Density-matrix bounds for CF₂⁻ as the C–F1 bond stretches, (5e, 5o)

The model geometry is C2v, with these bond lengths in Å: each C–F 1.43. Angle: F1–C–F2 100°. From there C–F1 is set to r = 1.2, 1.43, 1.7, 2.1, 2.4, 2.9 and 3.6 Å, the pieces moving rigidly. At each point H is the Coulomb Hamiltonian of 5 electrons in the 5 natural orbitals of a ²A″ CASSCF/cc-pVDZ solution, with 10 inner orbitals (8 a′, 2 a″) kept full. This finite model is defined by its integrals in double precision, and its lower bounds say nothing about the continuum.

Orbitals at 1.43 Å (Cs labels; main atomic weights):
1 (a′): σ(C–F); F 2p 67%, C 2p 27%
2 (a′): σ(C–F); F 2p 74%, C 2p 20%
3 (a″): C 2pπ
4 (a′): σ*(C–F); C 2p 45%, F 2p 21%, non-valence 10%
5 (a′): σ*(C–F); C 2p 62%, F 2p 16%, non-valence 17%

E(r) is H's lowest doublet eigenvalue, in millihartree (mEh) from −236.638 hartree. The correlation energy will mean its depth below Φ, the high-spin determinant of these orbitals with most weight in that state. How do the lower bounds hold up along this path, and what do they prove about its shape?

Energy bounds are rounded outwards (lower ones down, upper ones up). The gaps and percentages that follow come from the printed numbers, and are rounded up where marked ≤.

⟨H⟩ is linear in the one- and two-electron density matrices (the moments), so its minimum under conditions that every state obeys is a lower bound, here certified in interval arithmetic. The minimizing moments are called the optimum. With annihilators a, occupations n = a†a and their total N, ⟨B†B⟩ ≥ 0 for any linear combination B of monomials aa (D), a†a† (Q) or a†a (G). For aaa (T1) or a†aa (T2), the three-electron terms cancel in ⟨B†B + BB†⟩ ≥ 0. With S_z = S = 1/2, the sum rules are ⟨X(N↑ − 3)⟩ = ⟨X(N↓ − 2)⟩ = ⟨XS₊⟩ = 0 for X = 1 or a†a.

Full CI gives the trial state Ψ (²A″), which is numerically exact, so the gaps below are the lower bounds' own slack.
r | natural occupations | weight of Φ | correlation energy | E ≤
1.2 Å | 1.99 1.98 1.00 0.02 0.01 | 0.99 | 38.9 | −0.636
1.43 Å | 1.98 1.98 1.00 0.02 0.02 | 0.98 | 47.0 | −47.390
1.7 Å | 1.98 1.96 1.00 0.04 0.02 | 0.97 | 53.1 | −38.007
2.1 Å | 1.98 1.95 1.00 0.05 0.02 | 0.96 | 54.7 | −4.806
2.4 Å | 1.97 1.96 1.00 0.04 0.02 | 0.97 | 50.8 | 17.679
2.9 Å | 1.99 1.97 1.00 0.03 0.01 | 0.98 | 43.1 | 44.747
3.6 Å | 1.99 1.97 1.00 0.03 0.01 | 0.98 | 40.0 | 64.455

Lower bounds, with each gap as a share of the correlation energy:
r | DQ | DQG | DQG+T1 | DQG+T1+T2
1.2 Å | −18.78 (47%) | −0.937 (0.77%) | −0.647 (0.028%) | −0.637 (≤ 0.0026%)
1.43 Å | −70.7 (50%) | −47.720 (0.70%) | −47.416 (0.055%) | −47.391 (≤ 0.0022%)
1.7 Å | −60.8 (43%) | −38.319 (0.59%) | −38.049 (0.079%) | −38.008 (≤ 0.0019%)
2.1 Å | −24.25 (36%) | −5.051 (0.45%) | −4.849 (0.079%) | −4.807 (≤ 0.0019%)
2.4 Å | 0.73 (33%) | 17.532 (0.29%) | 17.652 (0.053%) | 17.678 (≤ 0.0020%)
2.9 Å | 34.66 (23%) | 44.728 (0.044%) | 44.742 (0.012%) | 44.746 (≤ 0.0024%)
3.6 Å | 58.76 (14%) | 64.453 (≤ 0.0050%) | 64.454 (≤ 0.0025%) | 64.454 (≤ 0.0025%)
mean seconds | 0.1 | 0.2 | 0.3 | 1.3

Next is the DQG optimum, uncertified. An eigenvalue is the least value of a condition's mean square over B with coefficients of norm 1 (– if above −10⁻⁵). Points where its gap is at most 0.002 mEh are left out.
r | DQG gap | largest difference from Ψ's occupations | T1 eigenvalue | T2 eigenvalue | gap closed by T1
1.2 Å | 0.301 | 0.0002 | −0.00053 | −0.00087 | 96%
1.43 Å | 0.330 | 0.0007 | −0.00072 | −0.0012 | 92%
1.7 Å | 0.312 | 0.0003 | −0.00081 | −0.0014 | 87%
2.1 Å | 0.245 | 0.0004 | −0.00073 | −0.0013 | 82%
2.4 Å | 0.147 | 0.0003 | −0.00046 | −0.00074 | 82%
2.9 Å | 0.019 | < 0.0001 | −0.00006 | −0.00009 | 74%

At 1.43 Å, where the DQG gap is largest in mEh, Ψ has the leading weights |22100⟩ 0.978, |11111⟩ 0.0099, |02120⟩ 0.0040 (digits are occupations of that point's natural orbitals, in order). The DQG optimum violates T1, for example on orbitals 1, 2 [σ(C–F)] and 4, 5 [σ*(C–F)]. Take B₁ = a₅↓a₅↑a₁↓ and B₂ = a₅↓a₄↑a₂↓ (braces are anticommutators).
rounded mean of | Ψ | DQG
{B₁†, B₁} = n₁↓n₅↑n₅↓ + (1−n₁↓)(1−n₅↑)(1−n₅↓) = 1 − n₁↓ − n₅↑ − n₅↓ + n₁↓n₅↑ + n₁↓n₅↓ + n₅↑n₅↓ | 0.0071 | 0.0088
{B₂†, B₂} = n₂↓n₄↑n₅↓ + (1−n₂↓)(1−n₄↑)(1−n₅↓) | 0.0047 | 0.0037
{B₁†, B₂} = [n₅↓ + (1−n₅↓)]a†₁↓a†₅↑a₄↑a₂↓ = a†₁↓a†₅↑a₄↑a₂↓ | −0.0057 | −0.0062
In the last column the cross term's size exceeds the Cauchy–Schwarz limit √(0.0088×0.0037) = 0.0057. For B = 2B₁ + 3B₂, ⟨B†B + BB†⟩ = 4×0.0088 + 9×0.0037 − 12×0.0062 = −0.0059, against 0.0023 in Ψ. Alone, this 2×2 block gives E ≥ −47.687, closing 10% of the gap.

That optimum also violates T2, for example on orbitals 1, 2 [σ(C–F)] and 4, 5 [σ*(C–F)]. Take B₁ = a†₁↑a₄↑a₂↓ and B₂ = a†₂↑a₅↑a₂↓.
rounded mean of | Ψ | DQG
{B₁†, B₁} = (1−n₁↑)n₂↓n₄↑ + n₁↑(1−n₂↓)(1−n₄↑) = n₁↑ − n₁↑n₂↓ − n₁↑n₄↑ + n₂↓n₄↑ | 0.0070 | 0.0085
{B₂†, B₂} = (1−n₂↑)n₂↓n₅↑ + n₂↑(1−n₂↓)(1−n₅↑) | 0.0055 | 0.0040
{B₁†, B₂} = −[n₂↓ + (1−n₂↓)]a†₂↑a†₄↑a₅↑a₁↑ = −a†₂↑a†₄↑a₅↑a₁↑ | 0.0060 | 0.0063
In the last column the cross term's size exceeds the Cauchy–Schwarz limit √(0.0085×0.0040) = 0.0058. For B = 2B₁ − 3B₂, ⟨B†B + BB†⟩ = 4×0.0085 + 9×0.0040 − 12×0.0063 = −0.0056, against 0.0055 in Ψ. Alone, this 2×2 block gives E ≥ −47.707, closing 3.9% of the gap.

One point's lower bound and another's upper bound enclose E(3.6 Å) − E(1.43 Å), which the trial energies put at 111.845.
conditions | at least | at most | width over that
DQG | 64.453 − (−47.390) = 111.843 | 64.455 − (−47.720) = 112.175 | 0.30%
DQG+T1 | 64.454 − (−47.390) = 111.844 | 64.455 − (−47.416) = 111.871 | 0.024%
DQG+T1+T2 | 64.454 − (−47.390) = 111.844 | 64.455 − (−47.391) = 111.846 | 0.0018%
DQG proves that 1.43 Å is the lowest of these points in this orbital space, whereas DQ cannot rule out 1.7 Å.